Casimir bounds for Ni₁₂ as a 12-site fragment of the honeycomb lattice

All 12 sites are Ni²⁺ (s = 1). H = Σ J Sᵢ·Sⱼ over 12 bonds (model values, cm⁻¹):
J = 8 on 1–3, 2–4, 3–5, 4–5, 5–6, 6–7, 6–9, 7–10, 8–9, 9–11, 10–12, 11–12
Bound E₀, the lowest of its 531,441 energies, by splitting H into solvable pieces.

Bounds are rounded outwards (lower ones down, upper ones up). Gaps, the slack and its shares come from the printed numbers.

If H is a sum of pieces, E₀ is at least the sum of their lowest eigenvalues. S(A) sums the spins on the sites A, so S(A)² = Σ s(s+1) + 2Σ Sᵢ·Sⱼ. Two such spins of sizes a and b, coupled to c (written a ⊗ b → c), have S(A)·S(B) = [c(c+1) − a(a+1) − b(b+1)]/2. Images are under (1 2)(3 4).

Minimizing each bond, E₀ ≥ −12×8×1×(1 + 1) = −192. That would need S₅·S(3,4,6) = −3×2 = −6, below its minimum −4.

A star is a site with some of its neighbours. A linear program shares the couplings among stars:
  8 S₃·S(1,5) ≥ −8×1×(2 + 1) = −24; likewise S₄·S(2,5)
  8 S₆·S(5,9) ≥ −8×1×(2 + 1) = −24
  8 S₇·S(6,10) ≥ −8×1×(2 + 1) = −24
  8 S₉·S(8,11) ≥ −8×1×(2 + 1) = −24
  8 S₁₂·S(10,11) ≥ −8×1×(2 + 1) = −24
So E₀ ≥ −2×24 − 24 − 24 − 24 − 24 = −144.

Any state's mean energy bounds E₀ from above. A collinear state with 3, 4, 6, 8, 10, 11 down satisfies every bond and gives −12×8 = −96. In a coupled state Sᵢ acts as gᵢS(A) (projection theorem), with g = 1 at first. Joining A to B adds the energy K times the product S(A)·S(B), where K = Σ J gᵢgⱼ over the bonds between them:
  Align S(1,5) to 2: g = 1/2.
  Align S(6,8,11) to 3: g = 1/3.
  Align S(7,12) to 2: g = 1/2.
  S(1,5) with S₃, 2 ⊗ 1 → 1: product (2 − 6 − 2)/2 = −3, K = 2×8×(1/2) = 8, energy −24; g scales by (6 − 3)/2 = 3/2 and −1/2.
  S(7,12) with S₁₀, 2 ⊗ 1 → 1: product (2 − 6 − 2)/2 = −3, K = 2×8×(1/2) = 8, energy −24; g scales by (6 − 3)/2 = 3/2 and −1/2.
  S(1,3,5) with S₂, 1 ⊗ 1 → 2: product (6 − 2 − 2)/2 = 1, K = 0, energy 0; g scales by 1/2 and 1/2.
  S(1,2,3,5) with S₄, 2 ⊗ 1 → 1: product (2 − 6 − 2)/2 = −3, K = 8×(1/2) + 8×(3/8) = 7, energy −21; g scales by (6 − 3)/2 = 3/2 and −1/2.
  S(6,8,11) with S₉, 3 ⊗ 1 → 2: product (6 − 12 − 2)/2 = −4, K = 3×8×(1/3) = 8, energy −32; g scales by (12 − 4)/6 = 4/3 and −1/3.
  S(6,8,9,11) with S(7,10,12), 2 ⊗ 1 → 1: product (2 − 6 − 2)/2 = −3, K = 2×8×(4/9)×(3/4) = 16/3, energy −16; g scales by (6 − 3)/2 = 3/2 and −1/2.
  S(1…5) with S(6…12), 1 ⊗ 1 → 0: product (0 − 2 − 2)/2 = −2, K = 8×(9/16)×(2/3) = 3, energy −6.
So E₀ ≤ −2×24 − 21 − 32 − 16 − 6 = −123, with S = 0.

method | certified E₀ | relative gap to −130.92
12 bonds | ≥ −192.00 | 47%
+ 18 stars | ≥ −144.00 | 10%
+ mixtures of S(A)², S(B)², S(A)·S(B) on pairs, ≤ 6 connected sites, stars or bicliques (0.4 s) | ≥ −144.00 | 10%
SDP, ⟨O†O⟩ ≥ 0 for O linear in the spins (48 moments, <0.1 s) | ≥ −192.01 | 47%
SDP, O quadratic (1395 moments, 1 s) | ≥ −132.17 | 0.95%
collinear | ≤ −96.00 | 27%
coupled | ≤ −123.00 | 6.0%
matrix-product state (52 multiplets kept, S = 0, 0.6 s) | ≤ −130.92 | 0

Uncertified ⟨Sᵢ·Sⱼ⟩, averaged over images, in the matrix-product state (coupled state in brackets): −1.699 (−1.500) on 1–3, −1.155 (−1.313) on 3–5, −1.228 (−0.750) on 5–6, −1.297 (−1.000) on 6–7, −1.102 (−1.333) on 6–9, −1.460 (−1.500) on 7–10, −1.488 (−1.333) on 8–9, −1.230 (−1.333) on 9–11, −1.375 (−1.500) on 10–12, −1.476 (−1.000) on 11–12. The last split's slack, −130.92 + 144 = 13.08, divides among its pieces by how far their means in that state (from unrounded correlations) exceed their minima:
piece | mean | minimum | share with images
8 S₆·S(5,9) | −18.64 | −24 | 41%
8 S₃·S(1,5) | −22.84 | −24 | 18%
8 S₉·S(8,11) | −21.74 | −24 | 17%
8 S₇·S(6,10) | −22.06 | −24 | 15%
8 S₁₂·S(10,11) | −22.8 | −24 | 9%